A sum of squares for two coupled anharmonic coordinates

(a) A particle in two dimensions has H = −∇² + V with V = 9x⁴ + x²y² + y⁴/4 (ħ²/2m = 1). E₀ is its lowest energy. Enclose E₀ between a sum of squares and a Gaussian.
(b) As in (a), with V = 9x⁴ + x²y² + 2y⁴.
(c) As in (a), with V = 9x⁴ + x²y² + 4y⁴.

Bounds are rounded outwards (lower ones down, upper ones up). Gaps and percentages come from the rounded numbers as printed.

(a) For any real vector field W, H = ΣAᵢ†Aᵢ + U with Aᵢ = ∂ᵢ + Wᵢ and U = V + div W − |W|². So E₀ ≥ min U.

W = (2x/3, 2y/3) has div W = 4/3 and |W|² = 4x²/9 + 4y²/9, so
  U = 9x⁴ + x²y² + y⁴/4 − 4x²/9 − 4y²/9 + 4/3
    = 9(x² + y²/18 − 2/81)² + (2/9)(y² − 17/18)² + 61/54
and E₀ ≥ 61/54 > 1.129.

W = (2x, 2y/3) has div W = 8/3 and |W|² = 4x² + 4y²/9, so
  U = 9x⁴ + x²y² + y⁴/4 − 4x² − 4y²/9 + 8/3
    = 9(x² + y²/18 − 2/9)² + (2/9)(y² − 1/2)² + 13/6
and E₀ ≥ 13/6 > 2.166.

Upper bound. Let ψ² be Gaussian with variances (α, β) and mean 0, so that its kinetic energy is 1/(4α) + 1/(4β). Here ⟨V⟩ = 27α² + αβ + 3β²/4. With α = 1/6 and β = 1/2, E₀ ≤ (3/2 + 1/2) + (3/4 + 1/12 + 3/16) = 145/48 < 3.021.

So 2.166 ≤ E₀ ≤ 3.021, a gap of 29% of the zero-point energy. Numerically (uncertified) E₀ ≈ 2.9674. On the same scale the lower bounds 1.129 and 2.166 miss it by 62% and 27%, and the upper by 1.8%.

(b) W = (3x/2, 3y/2) has div W = 3 and |W|² = 9x²/4 + 9y²/4, so
  U = 9x⁴ + x²y² + 2y⁴ − 9x²/4 − 9y²/4 + 3
    = 9(x² + y²/18 − 1/8)² + (71/36)(y² − 153/284)² + 1299/568
and E₀ ≥ 1299/568 > 2.28.

W = (2x, 3y/2) has div W = 7/2 and |W|² = 4x² + 9y²/4, so
  U = 9x⁴ + x²y² + 2y⁴ − 4x² − 9y²/4 + 7/2
    = 9(x² + y²/36 − 2/9)² + (287/144)(y² − 22/41)² + x²y²/2 + 407/164
and E₀ ≥ 407/164 > 2.48.

Upper bound. Here ⟨V⟩ = 27α² + αβ + 6β². With α = 1/6 and β = 1/4, E₀ ≤ (3/2 + 1) + (3/4 + 1/24 + 3/8) = 11/3 < 3.67.

So 2.48 ≤ E₀ ≤ 3.67, a gap of 33% of the zero-point energy. Numerically (uncertified) E₀ ≈ 3.591. On the same scale the lower bounds 2.28 and 2.48 miss it by 37% and 31%, and the upper by 2.2%.

(c) W = (2x, 2y) has div W = 4 and |W|² = 4x² + 4y², so
  U = 9x⁴ + x²y² + 4y⁴ − 4x² − 4y² + 4
    = 9(x² + y²/18 − 2/9)² + (143/36)(y² − 68/143)² + 380/143
and E₀ ≥ 380/143 > 2.65.

Upper bound. Here ⟨V⟩ = 27α² + αβ + 12β². With α = 1/6 and β = 1/4, E₀ ≤ (3/2 + 1) + (3/4 + 1/24 + 3/4) = 97/24 < 4.05.

So 2.65 ≤ E₀ ≤ 4.05, a gap of 36% of the zero-point energy. Numerically (uncertified) E₀ ≈ 3.928. On the same scale the lower bound misses it by 33%, and the upper by 3.1%.